The Neumann gap of an octomino

· A B C
D E F ·
G H · ·

With ∂ψ/∂n = 0 on the boundary of these 8 unit squares, the continuum −∇² has λ₁ = 0. Bound λ₂. How good are the upper bounds from its area and moments?

Bounds are rounded outwards (lower ones down, upper ones up). Widths and ratios come from the printed bounds.

Let m be the mean of ψ on a square. Over adjacent pairs, Σ(m − m′)² ≤ ∫|∇ψ|², and the variance within the squares is at most ∫|∇ψ|²/π². Adding the variances between and within them gives 1/λ₂ ≤ 1/a + 1/π², where a is the gap of the squares' graph Laplacian.

Dropping BF and GH leaves a tree. Join every pair of squares by its path. By Cauchy–Schwarz, 8/a is at most the largest total length of the paths through one link.

link | smaller side | sizes | each side's summed distances to it | total length
AE | ABC | 3, 5 | 3, 5 | 3×5 + 5×3 + 3×5 = 45
AB | BC | 2, 6 | 1, 10 | 2×6 + 6×1 + 2×10 = 38
DE | DG | 2, 6 | 1, 8 | 2×6 + 6×1 + 2×8 = 34
BC | C | 1, 7 | 0, 16 | 7 + 16 = 23
DG | G | 1, 7 | 0, 14 | 7 + 14 = 21
EF | F | 1, 7 | 0, 10 | 7 + 10 = 17
EH | H | 1, 7 | 0, 10 | 7 + 10 = 17

So a ≥ 8/45 and λ₂ ≥ 0.174. The full Laplacian has the diagonal (2, 3, 1, 2, 4, 2, 2, 2). With 0.418 taken off it, the pivots are 1.58, 1.95, 0.069, 1.58, 0.593, −26.2, 0.880, 0.0015. Only F's is negative, so a > 0.418 and λ₂ ≥ 0.401. From above, try a bilinear ψ with these corner values:

  ·   4   8  17  21
−13  −4   5  13  22
−14 −11  −3   6   ·
−16 −14 −12   ·   ·

Summed from A to H, ∫|∇ψ|² = (460 + 508 + 292 + 348 + 772 + 772 + 76 + 402)/6 = 605, ∫ψ² = (604 + 4414 + 12130 + 4134 + 766 + 1378 + 6844 + 3792)/36 = 5677/6 and ∫ψ = 0. Without its mean, ψ gives λ₂ ≤ 0.640. On triangles of diameter h, Crouzeix–Raviart elements with Liu's correction, and conforming linear ones, give these lower and upper bounds:

h | edges | lower | upper | width/upper | time
1 | 55 | 0.471 | 0.637 | 26% | 7 ms
1/2 | 206 | 0.512 | 0.572 | 10% | 20 ms
1/4 | 796 | 0.528 | 0.551 | 4.2% | 20 ms
1/8 | 3128 | 0.5344 | 0.5431 | 1.6% | 0.1 s (also bounding λ₃ to λ₆)

From the picture's lower left corner, the centroid is (7/4, 13/8), the variances of x and y are 49/48 and 133/192, and their covariance is 15/32. So 4x + 3y, less its mean, gives λ₂ ≤ 0.740, which is 1.4 times the table's 0.5431. The disc of equal area (Szegő–Weinberger) gives 1.8412²π/8 ≤ 1.34, or 2.5 times.